Barta bounds for the even (0,0) level of charges 5 and 3 in a plane at R = 0.12

An electron in ℝ² has H = −½Δ − 5/r_A − 3/r_B in atomic units, with A and B fixed 0.12 apart. With ξ = (r_A+r_B)/0.12 and η = (r_B−r_A)/0.12, the even (0,0) state is f(ξ)g(η), where f has no node and g has no node. We enclose its energy E without any integral.

Bounds are rounded outwards (lower ones down, upper ones up). Gaps come from the printed bounds.

The atomic ψ = exp(−10r_A) has Hψ/ψ = −50 − 3/r_B, which has no floor. With both cusps, exp(−10r_A − 6r_B) has Hψ/ψ = −68 − 60cos θ, where AB subtends θ at the electron, so −128 ≤ E ≤ −8.

For E = −(1250/9)p², 2r_Ar_B(H−E) acts on fg as the sum of
X = −(ξ²−1)∂² − ξ∂ + p²(ξ²−1) − 0.96ξ and Y = −(1−η²)∂² + η∂ + p²(1−η²) − 0.24η.
X's lowest eigenvalue α and Y's lowest β grow with p and cancel at this level, so α + β ≥ 0 at some p proves E ≥ −(1250/9)p². By Barta's inequality they lie within the ranges of Xf/f and Yg/g for positive trial functions.

From below, take p = 0.7705, t = (ξ−1)/(ξ+1) in [0,1), and f = (ξ+1)^(0.123) e^(−0.7705ξ)h(t). Then Xf/f has the term (1.541×0.623 − 0.96)ξ ≥ 0.000043, and the rest is −0.2510 + 0.0464t − [t(1−t)²h″ + (0.5 − 4.836t + 1.254t²)h′]/h. Put h = exp(∫v dt) with v = −0.01. That makes the rest
−0.2460 − 0.0021t + 0.0127t² − 0.0001t³,
whose turning and end values are −0.2460 at t = 0, −0.2461 at 0.08 and −0.2355 at 1. Adding the ξ term's 0.000043, α ≥ −0.247.
Put g = exp(∫v dη) with v = 0.28 + 0.259η − 0.051η². Then Yg/g = 0.5937 − 0.24η − 0.5937η² − (1−η²)(0.3374 + 0.0430η + 0.0385η² − 0.0264η³ + 0.0026η⁴) + η(0.28 + 0.259η − 0.051η²)
= 0.2563 − 0.0030η − 0.0358η² + 0.0185η³ + 0.0359η⁴ − 0.0264η⁵ + 0.0026η⁶,
whose turning and end values are 0.2700 at η = −1, 0.2477 at −0.66, 0.2563 at −0.04, 0.2471 at 0.81 and 0.2480 at 1. So β ≥ 0.247, α + β ≥ 0, and E ≥ −(1250/9)(0.7705)² ≥ −82.46. Here and below, coefficients are shown rounded, but each step and value uses the exact ones.

From above, take p = 0.763, and f = (ξ+1)^(0.129) e^(−0.763ξ)h(t). Then Xf/f has the term (1.526×0.629 − 0.96)ξ ≤ −0.000146, and the rest is −0.2614 + 0.0479t − [t(1−t)²h″ + (0.5 − 4.794t + 1.242t²)h′]/h. Put h = exp(∫v dt) with v = −0.013. That makes the rest
−0.2549 − 0.0146t + 0.0165t² − 0.0002t³,
whose turning and end values are −0.2549 at t = 0, −0.2581 at 0.45 and −0.2532 at 1. Adding the ξ term's −0.000146, α ≤ −0.253.
Put g = exp(∫v dη) with v = 0.292 + 0.249η − 0.052η². Then Yg/g = 0.5822 − 0.24η − 0.5822η² − (1−η²)(0.3343 + 0.0414η + 0.0316η² − 0.0259η³ + 0.0027η⁴) + η(0.292 + 0.249η − 0.052η²)
= 0.2479 + 0.0106η − 0.0305η² + 0.0153η³ + 0.0289η⁴ − 0.0259η⁵ + 0.0027η⁶,
whose turning and end values are 0.2490 at η = −1, 0.2319 at −0.71, 0.2490 at 0.23, 0.2484 at 0.60, 0.2490 at 0.96 and 0.2490 at 1. So β ≤ 0.250, α + β ≤ −0.003, and E ≤ −(1250/9)(0.763)² ≤ −80.8.

At p = 0.7705, α's floor −0.247 becomes −0.251 without the coefficient −0.01. At p = 0.7705, β's floor 0.247 becomes −0.04 without the coefficient 0.28, −0.02 without the coefficient 0.259 and 0.209 without the coefficient −0.051. Without (ξ+1)^(0.123), Xf/f would fall like −0.1895ξ and give no bound.

Tuning p and the polynomials in the two exponents, of the listed degrees in t and η, gives these bounds on E. It starts from a fit to the finite-difference results below. The slack is how far the floors lie under α and β at the true p.
degrees | lower | upper | gap/(−E) | slack under α, β | time
0, 0 | −204 | −52 | 186% | 0.005, 0.5 | 4 ms
0, 1 | −129 | −66 | 77% | 0.005, 0.2 | 40 ms
1, 2 | −85.5 | −78.3 | 8.8% | 0.0002, 0.03 | 90 ms
1, 3 | −82.33 | −81.44 | 1.1% | 0.0002, 0.004 | 70 ms
2, 4 | −82.08 | −81.73 | 0.43% | 1×10⁻⁵, 0.002 | 0.1 s
3, 6 | −81.914 | −81.902 | 0.015% | <10⁻⁶, 5×10⁻⁵ | 0.1 s
4, 8 | −81.90857 | −81.90830 | 0.00033% | <10⁻⁶, 1×10⁻⁶ | 0.1 s

Finite differences, uncertified, give E ≈ −81.9085 and α = −β ≈ −0.2494. At degree 3, the best Yg/g touches its floor at −0.66 (weight 0.39) and 0.80 (weight 0.61), the weights being the Lagrange multipliers of the search for the highest floor. As a distribution these have ⟨η⟩ = 0.23 and ⟨η²⟩ = 0.56, against the true 0.28 and 0.55.